Quantum bond vibrations in an acyclic C₁₃H₁₅⁻ skeleton

In a Su–Schrieffer–Heeger model without Coulomb terms, 14 π electrons in all, each of spin ½, move on 13 carbon atoms, bonded along 1–2–3–4–5–6–7–8–9, 3–13, 5–10–11, 10–12. The one-electron matrix h has −t on each of the 12 bonds, and each t is the coordinate of its own untruncated oscillator, with the potential (t − 1)²/κ and the quantum ω. In units of an unstrained bond's hopping, κ = 0.5 and ω = 0.1. Enclose the ground energy E, counted from the free oscillators' zero-point energy.

Bounds are rounded outwards (lower ones down, upper ones up), and both terms of a bond's energy are rounded so as to lower it. The tables' gaps come from the printed numbers.

At t = 1, det(x + h) = x(x − 1)(x + 1)(x¹⁰ − 11x⁸ + 41x⁶ − 59x⁴ + 25x² − 2). The occupied Hückel levels are −2.186, −1.773, −1.565, −1.000, −0.725, −0.322, 0, which before rounding give −15.141. A Lewis structure that doubles 1–2, 3–13, 4–5, 6–7, 8–9, 10–12, at t = 1.5, gives E ≤ −6·2.5 = −15.

At any geometry the electrons' energy is at least −tr|X| + μ, with X = h − μ, and tr|X| ≤ tr(A + XA⁻¹X)/2 for every matrix A > 0. That is quadratic in the t's, so H lies above a set of softened harmonic oscillators. For μ = 0 and a diagonal A, each atom adds −A/2. A bond gains −ct², with c the mean of 1/A on its two atoms, and its ground energy is −c/(1 − κc) + (ω/2)(√(1 − κc) − 1).
A = 1.9, as in McClelland's bound, gives E ≥ −13·0.95 − 12(0.7143 + 0.0071) = −21.0068. Better, take A = 1.4 on the five atoms with one bond, 1.9 on the five atoms with two bonds and 2.3 on the three atoms with three bonds:
two bonds of type 1–2: c = 165/266, 1 − κc = 367/532, energy −0.8992 − 0.0085
three bonds of type 1–3: c = 185/322, 1 − κc = 459/644, energy −0.8062 − 0.0078
two bonds of type 2–2: c = 10/19, 1 − κc = 14/19, energy −0.7143 − 0.0071
four bonds of type 2–3: c = 210/437, 1 − κc = 332/437, energy −0.6326 − 0.0065
one bond of type 3–3: c = 10/23, 1 − κc = 18/23, energy −0.5556 − 0.0058
So E ≥ −(5·1.4 + 5·1.9 + 3·2.3)/2 − 2·0.9077 − 3·0.814 − 2·0.7214 − 4·0.6391 − 1·0.5614 = −20.518.

From above, relaxing the bonds to t = 1 + κp, with p the bond order, moves the levels to −2.79, −2.30, −2.08, −1.41, −1.09, −0.55, 0, at an elastic cost of 2.669. From the unrounded levels, that determinant gives E ≤ −17.765, and mixing in states with one phonon and one electron–hole pair gives E ≤ −17.793 (30 ms). The unrounded levels' HOMO–LUMO gap goes from 0.322 to 0.550. The tables give upper minus lower bound relative to the upper bound's gain over Hückel, here 2.652. The choice A = |X|, with μ at the Fermi level, makes the inequality exact at one geometry. At the relaxed one its diagonal is 1.37, 1.78, 2.09, 1.58, 1.98, 1.69, 1.68, 1.82, 1.31, 2.15, 1.03, 1.03, 1.19. The first two rows are worked above, and the last bound is a separate certificate with a full matrix A.
A | E ≥ | gap
a number | −21.0068 | 121%
by number of bonds | −20.518 | 103%
|X| with every t ≈ 1.31 | no bound: the oscillators are unstable | undefined
|X| at the relaxed geometry | no bound: the oscillators are unstable | undefined
optimized (30 ms) | −17.939 | 5.5%

The optimized A leaves frequencies of 0.35, 0.59, 0.62, 0.66, 0.72, 0.75, 0.77, 0.81, 0.83, 0.86, 0.87, 0.88 times ω. Against the determinant it loses 0.174, 5.4% of that in the potential's minimum and 94.6% in zero-point energy, while the phonon admixture gains 0.028. Uncertified:
bonds | Hückel p | relaxed t | mean t in the lower bound
1–2 | 0.91 | 1.47 | 1.46
2–3 | 0.40 | 1.17 | 1.17
3–4 | 0.46 | 1.21 | 1.21
3–13 | 0.78 | 1.42 | 1.41
4–5 | 0.72 | 1.39 | 1.37
5–6 | 0.48 | 1.21 | 1.22
5–10 | 0.36 | 1.16 | 1.16
6–7 | 0.77 | 1.41 | 1.40
7–8 | 0.49 | 1.21 | 1.22
8–9 | 0.87 | 1.45 | 1.44
10–11, 10–12 | 0.66 | 1.33 | 1.33

one change | range of relaxed t | E ≥, relaxed A | E ≥, optimized A | E ≤ | gap
ω = 0.03 | as above | unstable | −17.821 | −17.774 | 1.8%
ω = 0.3 | as above | unstable | −18.246 | −17.842 | 15%
ω = 0.5 | as above | unstable | −18.527 | −17.883 | 23%
ω = 1 | as above | unstable | −19.168 | −17.966 | 43%
κ = 0.1 | 1.04 to 1.09 | −15.701 | −15.700 | −15.665 | 6.7%
κ = 0.2 | 1.07 to 1.18 | −16.261 | −16.259 | −16.193 | 6.3%
κ = 0.3 | 1.10 to 1.28 | −16.822 | −16.817 | −16.723 | 5.9%
κ = 1.2 | 1.33 to 2.15 | unstable | −21.933 | −21.624 | 4.8%
κ = 1.5 | 1.38 to 2.44 | unstable | −23.683 | −23.301 | 4.7%